Levels of a potential that changes its power in two dimensions, bounded by its classical partition function

In the continuum in two dimensions, H = −∇² + V(r) (ħ = 1, mass ½), with V(r) = 0.5r⁴/(1 + r²). Bound the lowest level E for |m| = 0, 1, 2, 4, 5, 8 and 9, from integrals of the Boltzmann factor e^(−tV). Errors, in brackets, are relative to the kinetic energy.

Bounds are rounded outwards (lower ones down, upper ones up). Errors come from the printed numbers, unless stated otherwise.

Dividing out r^|m| makes each of these levels a ground state in D = 2 + 2|m| dimensions. There the classical partition function is Z = cJ/t^(D/2), with J = ∫r^(D−1) e^(−tV) dr and c = 2^(1−D)/Γ(D/2). Golden–Thompson gives e^(−tE) ≤ Z for every t (Symanzik's bound). One can instead bound the kinetic energy by the density's entropy (log-Sobolev), and then use Gibbs' variational principle. That raises the bound to E ≥ (D ln(e/2) − ln Z)/t, which is exact for an oscillator. For comparison, Hardy's inequality gives E ≥ min[V + 0.25(D − 2)²/r²]. From above, ψ = e^(−tV/2) has the energy ⟨V⟩ + 0.25t²⟨V′²⟩, where V′ = r³(2 + r²)/(1 + r²)². Integrals are enclosed in interval arithmetic, and errors are measured from the middle of a validated node count's interval.

For m = 0, D = 2, c = 1/2 and 1.17463 < E < 1.17464, with a kinetic energy near 0.660.
- Symanzik, at t = 2.1: J ≈ 0.7393 and ln Z ≈ −1.737, so E ≥ 0.827 (53%).
- Log-Sobolev, at t = 1.5: J ≈ 0.95491627, so tE is at least about 0.6137056 + 1.1447439, and E ≥ 1.1722 (0.37%). Numerically, Gibbs' step causes 78% of the unrounded error.
- The trial state, at t = 1.5: ⟨V⟩ ≈ 0.5175 and ⟨V′²⟩ ≈ 1.18631, so E ≤ 1.185 (1.6%).

The log-Sobolev bound in the other sectors:
|m| | c | t | J | ln Z | lower
1 | 1/8 | 1.46 | 1.53053 | −2.41070 | 2.4918 (0.089%)
2 | 1/64 | 1.44 | 4.650345 | −3.715871 | 3.85901 (0.027%)
4 | 1/12288 | 1.426 | 119.8452 | −6.404544 | 6.64310 (0.0041%)
5 | 1/245760 | 1.423 | 864.55705 | −7.7664973 | 8.045489 (0.0018%)
8 | 1/5284823040 | 1.418 | 854783.52 | −11.8727283 | 12.268038 (0.00030%)
9 | 1/190253629440 | 1.4175 | 1.0949117×10⁷ | −13.2518021 | 13.678207 (0.00017%)

The other two lower bounds, the trial state's upper bound, and the true level with its uncertified kinetic energy:
|m| | Hardy | Symanzik | trial state | E between | ⟨T⟩
1 | 1.11 (101%) | 1.77 (53%) | 2.4982 (0.38%) | 2.49302 and 2.49303 | 1.37
2 | 2.45 (68%) | 2.76 (53%) | 3.8620 (0.12%) | 3.859562 and 3.859563 | 2.08
4 | 5.23 (40%) | 4.79 (53%) | 6.64381 (0.016%) | 6.643243 and 6.643244 | 3.51
5 | 6.63 (34%) | 5.81 (53%) | 8.04589 (0.0077%) | 8.0455640 and 8.0455641 | 4.22
8 | 10.85 (22%) | 8.91 (53%) | 12.268124 (0.0011%) | 12.2680567 and 12.2680568 | 6.35
9 | 12.26 (20%) | 9.95 (53%) | 13.678264 (0.00064%) | 13.6782189 and 13.6782190 | 7.05

Hardy beats Symanzik for |m| = 4, 5, 8 and 9, but never beats log-Sobolev here.